Rydberg blockade on a 19-site patch of the square lattice, at detuning Δ = 0.5

19 atoms sit on a square grid of spacing 1 (dots are empty):
  .  1  .  .
  2  3  4  .
  5  6  7  8
  9 10 11  .
 12 13 14 15
 16 17 18  .
  . 19  .  .
A radius of 1.2 blockades 26 pairs. No such pair may be doubly excited. In units of half the Rabi frequency, H = −Σ σˣᵢ − Δk on the allowed configurations, where k counts excited atoms and Δ = 0.5. Bound the lowest energy E₀.

Bounds, including those on Hψ/ψ, ⟨k⟩ and the cliques' levels, are rounded outwards (lower ones down, upper ones up). Widths come from the printed bounds.

Keeping the blockade only inside the cliques {1,3}, {2,5}, {4}, {6,10}, {7,8}, {9}, {11}, {12,16}, {13}, {14,15}, {17,19}, {18} enlarges the space, which can only lower the energy. Each clique is then a superatom whose drive grows as √size, with lowest level −(0.5 + √(0.25 + 4×2))/2 > −1.687 and −(0.5 + √(0.25 + 4×1))/2 > −1.281, so E₀ ≥ −7×1.687 − 5×1.281 = −18.214.

Off-diagonal elements are ≤ 0, so E₀ ≥ min Hψ/ψ for any ψ > 0 (Barta). The N(k) configurations with k excitations leave at most F(k) atoms free to be excited. Take ψ = 0.97ᵏ. Then Hψ/ψ (last column) is lowest for an excited set that leaves the most free:
k | N | such a set | its free atoms | F | −k/0.97 − 0.5k − 0.97F ≥
0 | 1 | {} | {1…19} | 19 | −18.43
1 | 19 | {1} | {2,4…19} | 17 | −18.03
2 | 145 | {1,2} | {4,6…19} | 15 | −17.62
3 | 585 | {1,4,8} | {2,5,6,9…19} | 14 | −18.18
4 | 1391 | {1,2,4,8} | {6,9…19} | 12 | −17.77
5 | 2072 | {1,2,4,6,8} | {9,11…19} | 10 | −17.36
6 | 2028 | {1,4,8,15,18,19} | {2,5,6,9…13,16} | 9 | −17.92
7 | 1370 | {1,2,4,6,8,11,15} | {9,12,13,16,17,18,19} | 7 | −17.51
8 | 672 | {1,2,4,6,8,9,11,15} | {13,16,17,18,19} | 5 | −17.1
9 | 249 | {1,2,4,6,8,11,15,18,19} | {9,12,13,16} | 4 | −17.66
10 | 68 | {1,2,4,6,8,9,11,13,15,16} | {18,19} | 2 | −17.25
11 | 12 | {1,2,4,6,8,9,11,13,15,16,18} | {19} | 1 | −17.82
12 | 1 | {1,2,4,6,8,9,11,13,15,16,18,19} | {} | 0 | −18.38
So this ψ gives E₀ ≥ −18.43. From above, ψ = 1.5ᵏ weights the rows by N×2.25ᵏ ≈ 1, 42.8, 734, 6664, 35,650, 119,482, 263,126, 399,943, 441,397, 367,995, 226,117, 89,782, 16,834. The unrounded weights give ⟨k⟩ ≥ 7.843, so E₀ ≤ −(0.5 + 2/1.5)⟨k⟩ ≤ −14.37.

Now let ψ be any function of k. Barta gives E₀ ≥ −17.54 if every ratio r(k) = ψ(k+1)/ψ(k) has F(k)r(k) ≤ 17.54 − 0.5k − k/r(k−1). Rounding each down:
  r(0) = 17.54/19 → 0.923
  r(1) = (17.54 − 0.5 − 1/0.923)/17 → 0.938
  r(2) = (17.54 − 1 − 2/0.938)/15 → 0.96
  r(3) = (17.54 − 1.5 − 3/0.96)/14 → 0.922
  r(4) = (17.54 − 2 − 4/0.922)/12 → 0.933
  r(5) = (17.54 − 2.5 − 5/0.933)/10 → 0.968
  r(6) = (17.54 − 3 − 6/0.968)/9 → 0.926
  r(7) = (17.54 − 3.5 − 7/0.926)/7 → 0.925
  r(8) = (17.54 − 4 − 8/0.925)/5 → 0.978
  r(9) = (17.54 − 4.5 − 9/0.978)/4 → 0.959
  r(10) = (17.54 − 5 − 10/0.959)/2 → 1.056
  r(11) = (17.54 − 5.5 − 11/1.056)/1 → 1.623
and finally 17.54 − 6 − 12/1.623 ≈ 4.1 ≥ 0. This is a tridiagonal eigenproblem with squared off-diagonals (k+1)F(k) = 19, 34, 45, 56, 60, 60, 63, 56, 45, 40, 22, 12. Rayleigh's upper bound replaces F(k) by its mean (k+1)N(k+1)/N(k), giving 19, 2²×145/19 ≈ 30.5, 3²×585/145 ≈ 36.3, 4²×1391/585 ≈ 38.0, 5²×2072/1391 ≈ 37.2, 6²×2028/2072 ≈ 35.2, 7²×1370/2028 ≈ 33.1, 8²×672/1370 ≈ 31.4, 9²×249/672 ≈ 30.0, 10²×68/249 ≈ 27.3, 11²×12/68 ≈ 21.4, 12²×1/12 ≈ 12.0.

Or each excited atom brings its own factor:
atoms | neighbours | factor | true occupation ≈
1, 19 | 1: {3} | 1.1 | 0.62
8, 15 | 8: {7} | 1.1 | 0.62
2, 16 | 2: {3,5} | 1.1 | 0.60
4, 18 | 4: {3,7} | 1.1 | 0.61
5, 12 | 5: {2,6,9} | 0.52 | 0.01
9 | 9: {5,10,12} | 1.1 | 0.58
11 | 11: {7,10,14} | 1.1 | 0.61
3, 17 | 3: {1,2,4,6} | 0.52 | 0.002
6, 13 | 6: {3,5,7,10} | 1.1 | 0.59
7, 14 | 7: {4,6,8,11} | 0.52 | 0.001
10 | 10: {6,9,11,13} | 0.52 | 0.002
Of the 8613 configurations, none is worse than the first of these three:
  {3,5,7,10,12,14,17} excited, none free: −3.5 − 7/0.52 ≥ −16.962
  {1,2,4,6,8,9,11,13,15,16,18,19} excited, none free: −6 − 12/1.1 ≥ −16.910
  none excited, all free: −12×1.1 − 7×0.52 ≥ −16.840
So E₀ ≥ −16.962, against −18.43 with one factor.

Barta's and Rayleigh's bounds, each optimized separately, with parameters counted after symmetry and widths relative to the 9.4346 that driving provably gains below −6:
  ψ(k), from the two tridiagonal eigenvalues (12 parameters): [−17.5321, −14.4230], 33%
  a factor per excited atom (11 parameters): [−16.8871, −15.4304], 15%
  × a function of k (22 parameters, 0.2 s): [−16.2607, −15.4312], 8.8%
  × a factor per free atom (31 parameters, 2 s): [−15.5276, −15.4343], 0.99%
  × pair factors at distance 2 in the blockade graph (52 parameters, 3 s): [−15.4728, −15.4345], 0.41%
  eigenvector (all 8613 configurations): [−15.4347, −15.4346]

Elsewhere ψ(k) gives [−4.29, −3.99] at Δ = −4, [−14.46, −11.38] at Δ = 0, [−29.80, −28.69] at Δ = 2 and [−240.60, −240.59] at Δ = 20. For large Δ the ends approach −12Δ − 12/Δ and −12Δ − 12.0/Δ.